A moment bootstrap for the spinless t–V model on the stub chain at n = 1/2

Spinless fermions move on an infinite one-dimensional lattice with sites A, B and C in each cell. Each cell's bonds, with the far end's cell offset in brackets, are of two types:
  α (backbone): A–B, B–A(1), with t = 1
  β (stubs): A–C, with t = 1.5
Coordination numbers are 3 for A, 2 for B, and 1 for C.

  H = Σ_bonds [−t T_ij + V q_i q_j],

with T_ij = c†_i c_j + h.c. and q_i = n_i − ½. Here V = 1.5. There are n = 1/2 fermions per site, or 3/2 per cell, and e is the ground-state energy per site. Which families of operators raise the lower bound on e most?

Bounds on e are rounded outwards (lower ones down, upper ones up), and a tiny safety margin can shift even round values. Gaps and percentages come from the rounded bounds.

For any operators O_a, the matrix ⟨O_a† O_b⟩ is positive semidefinite. The expectation values (moments) of a ground state averaged over the symmetries of H, particle–hole included, obey this. So the least energy of all symmetric moments that do, and that have the given density, is a lower bound, which a sum of squares certifies. Sites are named by position, so B1 is site B of cell 1. The equations of motion
  [c(A1), H] = −[c(B0) + c(B1)] − 1.5 c(C1) + 1.5 [q(B0) + q(B1) + q(C1)] c(A1),
  [c(B0), H] = −[c(A0) + c(A1)] + 1.5 [q(A0) + q(A1)] c(B0),
  [c(C0), H] = −1.5 c(A0) + 1.5 q(A0) c(C0)
suggest which O to try.

Positive density matrices on single bonds, kept throughout, give e ≥ −1.541667. At that optimum the amplitudes g = ⟨c†_i c_j⟩ around site A have Σg² = 3 × 0.500² ≈ 0.750, above Pauli's limit ⟨n⟩(1 − ⟨n⟩) = 0.500 × 0.500 ≈ 0.250. Operators are taken from windows: those of radius 0 to 15, counted in bonds, around the sites A0 B0 C0 A1 B1 C1 A2 C2 hold 8, 10, 12, 16, …, 48 and 52 sites. Taking as O every c_i and c†_i in the largest window gives −1.052125. With windows of radius 0, 1, 2, 3, 5, 8, 12 and 15 this bound is −1.061840, −1.052324, −1.052160, −1.052132, −1.052126, −1.052125, −1.052125 and −1.052125.

Upper bounds come from trial states. Uncorrelated sites, filled at random, have energy 0. A Hartree–Fock state in a quadrupled cell (densities that differ by up to 0.68 on equivalent sites) gives e ≤ −0.813938. A matrix-product state of bond dimension 16 gives e ≤ −0.817434. Large domains of trial states with densities 1/3 and 2/3 give e ≤ −0.837667. A gap is the distance from a lower bound to −0.837667, relative to the energy 0.837667 gained over the uncorrelated sites.

Each round now tries every remaining family and keeps the best. One-site operators fill the window of radius 7, and the others that of radius 6, which has 23 bonds. Here a pair i, j is a bond; a triple i, j, k is any three connected sites; l is two bonds from i. Adjoints are included. The 7-site ρ is the density matrix of the sites B0 A1 B1 C1 A2 B2 C2. A ground state also has ⟨[H, O]⟩ = 0, which is tried for number-conserving O of low degree whose equation needs no new moments. Each entry is the rise of the rounded lower bound, in percent of the distance 0.214458 from −1.052125 to the upper bound, and 0 stands for anything under 0.05.
family | new moments at first | round 1 | round 2 | round 3
{n_i, c†_i c_j} | 131 | 72.1 | 0.1 | 0.2
c_i c_j | 42 | 0 | 0 | 0
q_i c_j | 166 | 96.7 | 0.5 | kept
c†_i c_j c_k | 352 | 0 | 0 | 0.4
q_i q_j c_k | 427 | 90.7 | 0.2 | 0.5
c_i c_j c_k | 32 | 0 | 0 | 0
c†_i c_l | 129 | 0 | 0 | 0
c_i c_l | 69 | 0 | 0 | 0
q_i c_l | 246 | 0 | 0.1 | 0.4
7-site ρ | 453 | 98.6 | kept | kept
⟨[H, O]⟩ = 0 | 0 | no equations | 0.2 | 0.1
Most of what q_i c_j offered in round 1 is also supplied by 7-site ρ. Most of what q_i q_j c_k offered in round 1 is also supplied by 7-site ρ.

In the ladder each row adds to those above it. The last columns are some uncertified means at one optimum. Sums and limits use their unrounded values.
added | moments | largest matrix | seconds for this solve alone | lower bound | gap | T_ij on α | q_i q_j on α | T_ij on β | q_i q_j on β | Σg² | Pauli's limit
bonds only | 4 | 2 | <0.1 | −1.541667 | 84% | 1.000 | −0.250 | 1.000 | −0.250 | 0.750 | 0.250
c_i | 36 | 52 | <0.1 | −1.052125 | 26% | 0.444 | −0.250 | 0.762 | −0.250 | 0.244 | 0.250
7-site ρ | 489 | 52 | 0.3 | −0.840691 | 0.36% | 0.415 | −0.109 | 0.730 | −0.181 | 0.219 | 0.250
q_i c_j | 633 | 98 | 0.5 | −0.839534 | 0.22% | 0.407 | −0.110 | 0.733 | −0.183 | 0.217 | 0.250
q_i q_j c_k | 1202 | 185 | 3 | −0.838532 | 0.10% | 0.404 | −0.109 | 0.736 | −0.184 | 0.217 | 0.250

From the bound −0.838532 after round 3, leaving out 7-site ρ costs 0.002940; c_i costs 0.002047; q_i c_j costs 0.001692; q_i q_j c_k costs 0.001002.

Result: −0.838532 ≤ e ≤ −0.837667, a gap of 0.10%. The best single-domain mean-field energy found, −0.813938, is too high by 0.023729 to 0.024594.